Temple and Schur bounds for Mn₄ as a three-armed star

Site 1 is Mn²⁺ (s = 5/2); sites 2, 3, 4 are Mn³⁺ (s = 2). H = Σ J Sᵢ·Sⱼ over 3 bonds (model values, cm⁻¹):
J = 11 on 1–2
J = 10 on 1–4
J = 9 on 1–3
Bound E(S), the lowest energy of total spin S, and find the ground state's spin.

Bounds are rounded outwards (lower ones down, upper ones up), and the squared elements w and the terms of Schur's sum are rounded up. Errors and differences come from the printed numbers.

With S(…) summing spins, H is H₀ = 10 S₁·S(2,3,4) plus V = S₁·S₂ − S₁·S₃. If S(2,4) and S(2,3,4) have spins a and b, H₀ has Kambe's levels ε = −5 b(b+1) + 5 S(S+1) − 43.75. Piece by piece,
  S₁·S₂ ≥ −2×(5/2 + 1) = −7
  −S₁·S₃ ≥ −(5/2)×2 = −5
So V ≥ −7 − 5 = −12.

By Weyl, a sector's nth level is at least its nth ε − 12; ρ is this bound for n = 2. Its first Kambe state has ⟨H⟩ = η ≥ E, where each bond of V adds J × projection factors × the dot product of the groups it joins. V's squared elements w to other states follow from 6j symbols, and only nonzero ones are listed. Temple gives E ≥ η − Σw/(ρ − η) if η < ρ. The Schur complement gives E ≥ L if L < ρ and Σ w/(ε − 12 − L) ≤ η − L.

S = 7/2, 18 multiplets: (a, b) = (4, 6) at ε = −175, (3, 5) at −115, (4, 5) at −115, (2, 4) at −65, …
  η = −175 + 1×(1/3)×(−35/2) − 1×(1/3)×(−35/2) = −175, and ρ = −127.
  To (3, 5) at −115: w < 1.724
  To (4, 5) at −115: w = (1 + 2×1)²×455/792 < 5.171
  Temple: E ≥ −175 − 6.895/48 ≥ −175.144.
  Schur: L = −175.144 works, as 1.724/48.144 + 5.171/48.144 ≤ 0.0359 + 0.1075 = 0.1434 ≤ 0.144.

S = 5/2, 18 multiplets: (a, b) = (3, 5) at ε = −150, (4, 5) at −150, (2, 4) at −100, (3, 4) at −100, …
  η = −150 + 1×(3/10)×(−15) − 1×(2/5)×(−15) = −148.5. The lowest ε is degenerate, so Weyl's E ≥ −162 stands.

Diagonalization certifies −175.115119 ≤ E(7/2) ≤ −175.115118. Errors from that upper end, relative to η − E ≈ −175 + 175.115118 = 0.115118, with Schur and Ritz keeping the lowest Kambe states exactly:
  Weyl: ≥ −187 (10324%)
  Temple: ≥ −175.144 (25%)
  1 state: ≥ −175.144 (25%), ≤ −175 (100%)
  3 states: ≥ −175.115165 (0.041%), ≤ −175.11473 (0.34%)
  6 states: ≥ −175.115119 (<0.01%), ≤ −175.115117 (<0.01%)

For other spins Weyl gives E(9/2) ≥ −142 from (4, 6), E(3/2) ≥ −137 from (2, 4), E(1/2) ≥ −112 from (1, 3), and no less for the rest. So S = 7/2 is lowest, by between −162 + 175.115118 = 13.115118 and −148.5 + 175.115119 = 26.615119 cm⁻¹.